Nucleation of superconductivity in a film in a stepped magnetic field

The linearized Ginzburg–Landau operator H = −∂²/∂x² + (−i∂/∂y − A(x))² + V(x) acts in the continuum strip, with ∂ψ/∂x = 0 at x = 0 and ∂ψ/∂x = 0 at x = 2. The field B = A′ is 2 for 0 < x < 1 and 1 for 1 < x < 2, and A(0) = 0. V is 0.5 for 1 < x < 2, and otherwise 0. Enclose E, the bottom of the spectrum.

Bounds are rounded outwards (lower ones down, upper ones up), and the least values of G and the parabolas' minima are rounded down. Gaps come from the printed numbers.

Here A = 2x and x + 1 in turn. For ψ = e^(iky)f(x), the potential for f is (A − k)² + V, with lowest level E(k).

From above, take f = 21 + 8x − 4x² on 0 < x < 2.
x | ∫f² | ∫f′² | ∫Af² | ∫A²f²
0 to 1 | 8423/15 | 64/3 | 8891/15 | 84764/105
1 to 2 | 8423/15 | 64/3 | 41647/30 | 365129/105
The best k is ⟨A⟩ ≈ 1.7639, with energy 0.0380 + 3.8152 − 3.1113 + 0.2500 (the last from V), so E ≤ 0.992.

At k = 1.7, for any continuous F, expanding ∫(f′ + Ff)² ≥ 0 bounds E(k) by the least of G = F′ − F² + (A − 1.7)² + V.
x | F | G | least
0 to 0.25 | −0.72x | 2.17 − 6.8x + 3.4816x² | 0.687
0.25 to 0.5 | −0.23 + 0.2x | 3.0371 − 6.708x + 3.96x² | 0.673
0.5 to 0.75 | −0.45 + 0.64x | 3.3275 − 6.224x + 3.5904x² | 0.679
0.75 to 1 | −0.51 + 0.72x | 3.3499 − 6.0656x + 3.4816x² | 0.708
1 to 1.25 | 0.05 + 0.16x | 1.1475 − 1.416x + 0.9744x² | 0.705
1.25 to 1.5 | 0.3 − 0.04x | 0.86 − 1.376x + 0.9984x² | 0.700
1.5 to 1.75 | 0.84 − 0.4x | −0.1156 − 0.728x + 0.84x² | 0.682
1.75 to 2 | 1.68 − 0.88x | −2.7124 + 1.5568x + 0.2256x² | 0.702
The boundary terms have the right sign, as F(0) = 0 ≥ 0 and F(2) = −0.08 ≤ 0, so E(1.7) ≥ 0.673, against an uncertified estimate of 0.975.

A ranges from 0 to 3, and beyond those k the potential only rises. In between, E(k) − k² is a minimum of functions linear in k, so it's concave and lies above its chords. Fine step potentials bound E(k) at each node:
k | E(k) ≥ | parabola below E back to the last node (rounded) | its minimum
0 | 1.963 | – | –
1.1 | 1.023 | k² − 1.9545k + 1.9630 | 1.007 at 0.98
1.4 | 0.982 | k² − 2.6367k + 2.7133 | 0.975 at 1.32
1.52 | 0.976 | k² − 2.9700k + 3.1800 | 0.974 at 1.49
1.6 | 0.974 | k² − 3.1450k + 3.4460 | 0.973 at 1.573
1.7 | 0.974 | k² − 3.3000k + 3.6940 | 0.971 at 1.65
1.8 | 0.975 | k² − 3.4900k + 4.0170 | 0.971 at 1.75
1.91 | 0.980 | k² − 3.66455k + 4.33118 | 0.973 at 1.83
2.1 | 0.997 | k² − 3.9205k + 4.8201 | 0.977 at 1.96
3 | 1.522 | k² − 4.5167k + 6.0720 | 0.971 at 2.26
The weakest stretch, 1.6 to 1.7, gives E ≥ 0.971.

Finite elements at k = 1.677 give E ≤ 0.97456. Adding nodes where the bound is weakest, with each E(k) bounded to five places:
nodes | weakest k | lower | gap/max abs(B) | seconds
2 | 1.57 | −0.6 | 0.79 | 0.05
4 | 1.11 | 0.73 | 0.12 | 0.07
7 | 1.91 | 0.962 | 0.0063 | 0.1
11 | 2.26 | 0.9725 | 0.0010 | 0.2
16 | 1.72 | 0.97420 | 1.8e-4 | 0.3
18 | 1.76 | 0.97433 | 1.2e-4 | 0.3
With 18 nodes, the parabolas stay above the unrounded upper bound outside [1.6, 1.8], so any minimizing k lies there.

At k = 1.677, ⟨x⟩ ≈ 0.94, ⟨(A − k)²⟩ ≈ 0.701 and E″ ≈ 0.18, and the regions hold 0.5538 and 0.4462 of the state (uncertified). The commutator bound H ≥ B + V ≥ 1.5 is false here, as it omits a boundary term.